A particle in a wavy disc with the harmonics 2 and 3

A hard wall follows (ρ cos t, ρ sin t), with ρ = 1 − 0.1 cos 2t + 0.05 cos 3t. Bound the lowest eigenvalue λ of the continuum −∇² inside.

Bounds, including those on the sums u and v, are rounded outwards (lower ones down, upper ones up). Percentages come from the printed bounds.

The area is 1.00625π, so Faber–Krahn gives λ ≥ 5.747. In polar coordinates, these two sums solve −∇²ψ = k²ψ exactly, for k = 2.41 and 2.45:

u = J₀(2.41r) + 0.01 J₁(2.41r) cos θ − 0.29 J₂(2.41r) cos 2θ + 0.32 J₃(2.41r) cos 3θ − 0.09 J₄(2.41r) cos 4θ + 0.56 J₅(2.41r) cos 5θ
v = J₀(2.45r) + 0.04 J₁(2.45r) cos θ − 0.3 J₂(2.45r) cos 2θ + 0.3 J₃(2.45r) cos 3θ − 0.08 J₄(2.45r) cos 4θ + 0.51 J₅(2.45r) cos 5θ

Along the part of the wall that symmetry doesn't repeat, with each term rounded to four decimals and left out if that gives zero:

t | r | u on the wall | v on the wall
0° | 0.950 | 0.0612 + 0.0054 − 0.1195 + 0.0570 − 0.0049 + 0.0073 = 0.0065 | 0.0408 + 0.0214 − 0.1256 + 0.0555 − 0.0046 + 0.0072 = −0.0053
15° | 0.949 | 0.0628 + 0.0052 − 0.1033 + 0.0402 − 0.0025 + 0.0019 = 0.0043 | 0.0424 + 0.0207 − 0.1087 + 0.0391 − 0.0023 + 0.0019 = −0.0069
30° | 0.950 | 0.0612 + 0.0047 − 0.0597 + 0.0025 − 0.0064 = 0.0023 | 0.0408 + 0.0185 − 0.0628 + 0.0023 − 0.0062 = −0.0074
45° | 0.965 | 0.0422 + 0.0038 − 0.0417 + 0.0052 − 0.0056 = 0.0039 | 0.0217 + 0.0149 − 0.0406 + 0.0049 − 0.0055 = −0.0046
60° | 1.000 | −0.0027 + 0.0026 + 0.0627 − 0.0640 + 0.0029 + 0.0046 = 0.0061 | −0.0232 + 0.0102 + 0.0658 − 0.0622 + 0.0028 + 0.0045 = −0.0021
75° | 1.051 | −0.0649 + 0.0013 + 0.1132 − 0.0504 − 0.0035 + 0.0112 = 0.0069 | −0.0852 + 0.0049 + 0.1185 − 0.0489 − 0.0033 + 0.0110 = −0.0030
90° | 1.100 | −0.1204 + 0.1348 − 0.0081 = 0.0063 | −0.1402 + 0.1407 − 0.0076 = −0.0071
105° | 1.122 | −0.1442 − 0.0011 + 0.1180 + 0.0576 − 0.0043 − 0.0149 = 0.0111 | −0.1636 − 0.0044 + 0.1231 + 0.0558 − 0.0040 − 0.0146 = −0.0077
120° | 1.100 | −0.1204 − 0.0023 + 0.0674 + 0.0784 + 0.0040 − 0.0071 = 0.0200 | −0.1402 − 0.0089 + 0.0704 + 0.0759 + 0.0038 − 0.0069 = −0.0059
135° | 1.035 | −0.0460 − 0.0035 + 0.0488 + 0.0066 + 0.0077 = 0.0136 | −0.0664 − 0.0138 + 0.0474 + 0.0062 + 0.0075 = −0.0191
150° | 0.950 | 0.0612 − 0.0047 − 0.0597 + 0.0025 + 0.0064 = 0.0057 | 0.0408 − 0.0185 − 0.0628 + 0.0023 + 0.0062 = −0.0320
165° | 0.878 | 0.1575 − 0.0055 − 0.0949 − 0.0335 − 0.0019 − 0.0013 = 0.0204 | 0.1377 − 0.0217 − 0.1001 − 0.0327 − 0.0018 − 0.0013 = −0.0199
180° | 0.850 | 0.1960 − 0.0057 − 0.1054 − 0.0438 − 0.0033 − 0.0044 = 0.0334 | 0.1766 − 0.0228 − 0.1113 − 0.0427 − 0.0031 − 0.0043 = −0.0076

A fine grid with a bound on the second derivative proves u ≥ 0.0022 and v ≤ −0.0019 on the whole wall. As v(0) = 1, a nodal domain of v lies inside, so λ ≤ 2.45² = 6.0025. If u were negative somewhere inside, that nodal domain would have the level 2.41², and so by Faber–Krahn an area of at least 0.9957π. For r ≤ 0.15, |Jₘ(x)| ≤ (x/2)ᵐ/m! gives u ≥ J₀(0.3615) − 0.007 > 0. The remaining area 0.98375π is too small. So u is positive, and by Barta λ ≥ 2.41² = 5.8081. Linear programs for the coefficients, which must leave a margin for the gaps in the grid, give:

highest order | lower | upper | gap/upper | time
0 | 4.59 | 8.01 | 43% | 0.3 s
1 | 4.77 | 7.12 | 33% | 0.5 s
2 | 5.30 | 6.50 | 18% | 0.4 s
4 | 5.78 | 6.03 | 4.1% | 0.4 s
7 | 5.878 | 5.929 | 0.86% | 0.7 s
11 | 5.8988 | 5.9080 | 0.16% | 1.0 s
17 | 5.9026 | 5.9042 | 0.027% | 1.4 s

The best lower bound, 5.9026, beats Faber–Krahn by 2.7%.